The second electron miniband of a CdTe/CdMgTe superlattice with four layers in 14 nm

At zero in-plane momentum, an electron's envelope u(z) has H = −(d/dz) p (d/dz) + V, with p = (38.1/m) meV nm² for a relative mass m. These model layers repeat without end:

layer | material | d (nm) | V (meV) | m
1 | Cd0.7Mg0.3Te | 0.8 | 360 | 0.12
2 | CdTe | 6 | 0 | 0.1
3 | Cd0.7Mg0.3Te | 1.2 | 360 | 0.12
4 | CdTe | 6 | 0 | 0.1

Enclose miniband 2 for all Bloch vectors, in meV.

All bounds are rounded outwards (lower ones down, upper ones up). Widths, gaps and percentages come from the printed bounds.

A free (Neumann) cut lets u jump, so it can only lower the levels. A hard (Dirichlet) one forces u = 0, and can only raise them. Neither leaves any dependence on the Bloch vector. Cutting all four interfaces leaves boxes with levels V + p(jπ/d)², from j = 0 if free and j = 1 if hard. Here p ≈ 317.5, 381.0, 317.5, 381.0 and pπ²/d² ≈ 4896, 104.5, 2176, 104.5. Rounded outwards, the free levels start 0, 0, 104 and the hard ones 105, 105, 418.

Cutting through the middles of layers 1 and 3 leaves two wells.

between layers | lowest free levels ≥ | lowest hard levels ≤
1 and 3 | 34.6, 158.9 | 74.9, 300.2
3 and 1 | 34.6, 158.9 | 74.9, 300.2

Sorted, these put miniband 2 in [34.6, 74.9] and miniband 3 above 158.9, which proves a gap between them.

Each level is certified by a count. A layer's solution with end values u and w gives ⟨H − E⟩ = a(u² + w²) − 2buw, where q = √(|E − V|/p), a = pq cot qd and b = pq/sin qd (hyperbolic if E < V). Adding these forms gives an exact Schur complement, a cyclic matrix in which neighbouring interfaces couple by −b (the last by +b if u is antiperiodic). So the levels below E number Σ ⌊qd/π⌋, over layers with E > V, plus that matrix's negative pivots (Wittrick–Williams).

By Floquet theory the bottom of miniband 2 is the second antiperiodic level. At E = 53.8, with p and q unrounded in the later columns:

layer | E − V | q | qd | a | b
1 | −306.2 | 0.9820 | 0.786 | 475.35 | 358.81
2 | 53.8 | 0.3758 | 2.255 | −116.69 | 184.70
3 | −306.2 | 0.9820 | 1.178 | 377.04 | 211.99
4 | 53.8 | 0.3758 | 2.255 | −116.69 | 184.70

From the interface before layer 1, the diagonal is 358.66, 358.66, 260.35, 260.35 and the corner entry 184.70. These rounded entries have pivots 359, −0.30, 113950, 1.6, of the same signs as the exact ones, so the count is 0 + 1 = 1 and the bottom is above 53.8.

The top of miniband 2 is the second periodic level. At E = 74.9:

layer | E − V | q | qd | a | b
1 | −285.1 | 0.9476 | 0.758 | 470.14 | 361.26
2 | 74.9 | 0.4434 | 2.660 | −323.46 | 364.91
3 | −285.1 | 0.9476 | 1.137 | 369.86 | 215.13
4 | 74.9 | 0.4434 | 2.660 | −323.46 | 364.91

From the interface before layer 1, the diagonal is 146.68, 146.68, 46.40, 46.40 and the corner entry −364.91. These rounded entries have pivots 147, −743, 226, −1.3, of the same signs as the exact ones, so the count is 0 + 2 = 2 and the top is below 74.9.

Bisecting on the same count gives the levels for each choice of cut:

cut at | bottom ≥ | top ≤ | excess over the last row's width | time
every interface | 0 | 105 | 400% | –
every barrier | 34.6 | 74.9 | 92% | 0.3 s
middle of layer 1 only | 45.9 | 74.9 | 38% | 60 ms on average
middle of layer 2 only | 50 | 159 | 419% | –
middle of layer 3 only | 53.88 | 74.89 | none to these digits | –
middle of layer 4 only | 50 | 159 | 419% | –
no cut | 53.88 | 74.89 | – | 44 ms

With no cut, the bottom is also at most 53.89 and the top at least 74.88, so the width lies in [20.99, 21.01]. Miniband 1 ends in [45.97, 45.98], so the gap below lies in [7.90, 7.92]. Miniband 3 starts in [158.96, 158.97], so the gap above lies in [84.07, 84.09].